Four spin-½ fermions in a triple well, in one dimension

Four spin-½ fermions (ħ = m = 1) move in the continuum on the whole line, in the potential v(x) = −4.5/cosh²((x + 2.75)/0.75) − 5/cosh²((x − 0.25)/0.75) − 4/cosh²((x − 2.75)/0.75). They have the Rydberg-dressed repulsion w(r) = 2/[1 + (r/2)⁶]. E is the lowest singlet, and E′ the lowest triplet.

Bounds, including those on v and orbital energies, are rounded outwards (lower ones down, upper ones up). Gaps come from the printed numbers.

Cutting the line at ±9 with Neumann conditions can only lower E, and v ≥ −0.001 outside. With one, two, three or four particles out there, their repulsion dropped and the rest bounded as below, the energy is at least −7.997 − 0.001 = −7.998, −6.008 − 2 × 0.001 = −6.010, −3.349 − 3 × 0.001 = −3.352 or −4 × 0.001 = −0.004. So a lower bound for |x| < 9 holds on the whole line, up to −7.998.

Inside the cuts, orbitals 1 to 6 have energies of at least −3.349, −2.910, −2.562, −1.003, −0.584, −0.205. Dropping w gives E ≥ −2 × 3.349 − 2 × 2.910 = −12.518.

A preliminary trial state gives E ≤ −8.63. Bazley's inequality w ≥ P[P(w + c)⁻¹P]⁻¹P − c holds for any projection P and shift c > 0. If P keeps the orbital products with energy under the cutoff −8.63 + 6c, all others stay at or above −8.63, and a finite matrix gives the bound. Projected singly, the pairs in the orbitals (1,1,2,2), even or odd under exchange, would trade means for harmonic means:
pair | number | ⟨w⟩ | 1/⟨1/(w + 0.2)⟩ − 0.2
(1,1) even | 1 | 1.957 | 1.894
(1,2) odd | 3 | 0.294 − 0.006 ≈ 0.288 | 0.168
(1,2) even | 1 | 0.294 + 0.006 ≈ 0.300 | 0.170
(2,2) even | 1 | 1.964 | 1.901
First order is about −12.518 + 1.957 + 3 × 0.288 + 0.300 + 1.964 ≈ −7.433. The cutoff −7.43 keeps 101 singlets and gives −8.742. The best trial state's main configurations in the first eight orbitals have these uncertified weights.
orbitals | energy | in that matrix's lowest state | in the best trial state
(1,2,2,3) | −3.349 − 2 × 2.910 − 2.562 = −11.731 | 0.7955 | 0.6605
(1,1,2,3) | −2 × 3.349 − 2.910 − 2.562 = −12.170 | 0.1211 | 0.2491
(1,1,2,2) | −2 × 3.349 − 2 × 2.910 = −12.518 | 0.0254 | 0.0238
(1,1,2,4) | −2 × 3.349 − 2.910 − 1.003 = −10.611 | 0.0051 | 0.0098
(1,2,3,5) | −3.349 − 2.910 − 2.562 − 0.584 = −9.405 | 0.0094 | 0.0084
(1,2,2,4) | −3.349 − 2 × 2.910 − 1.003 = −10.172 | 0.0109 | 0.0083
(1,1,2,6) | −2 × 3.349 − 2.910 − 0.205 = −9.813 | 0.0036 | 0.0081
all others | – | 0.0290 | 0.0320

Rayleigh–Ritz with walls at ±9 gives upper bounds, and gaps are relative to w's effect, 3.86.
c | cutoff | Neumann states | lower | upper | gap | time
0.2 | −7.43 | 101 | −8.742 | −8.647 | 2.5% | 60 ms
0.5 | −5.63 | 330 | −8.682 | −8.656 | 0.67% | 0.13 s
1 | −2.63 | 1384 | −8.6655 | −8.6603 | 0.13% | 1.1 s
With fewer states, Neumann cuts at ±4 give −8.908 inside and −8.761 outside, and walls there give −8.408. Neumann cuts at ±6 give −8.672 inside and −7.996 outside, and walls there give −8.658. Altogether −8.6655 ≤ E ≤ −8.6603.

The same method encloses the other state.
state | bound without w (inside the cuts) | main orbitals and weight | lower | upper | minus E
lowest triplet | −12.170 | (1,2,2,3), 57% | −8.667 | −8.653 | [−0.0067, 0.0125]

Other repulsions give:
w | E | E′ − E (≥ 0 by Lieb–Mattis)
0.2/[1 + (r/2)⁶] | [−12.01189, −12.01165] | [0.22451, 0.22511]
0.5/[1 + (r/2)⁶] | [−11.27240, −11.27139] | [0.04039, 0.04310]
1/[1 + (r/2)⁶] | [−10.3379, −10.3339] | [0, 0.0052]
3/[1 + (r/2)⁶] | [−7.64, −7.23] | [0, 0.42]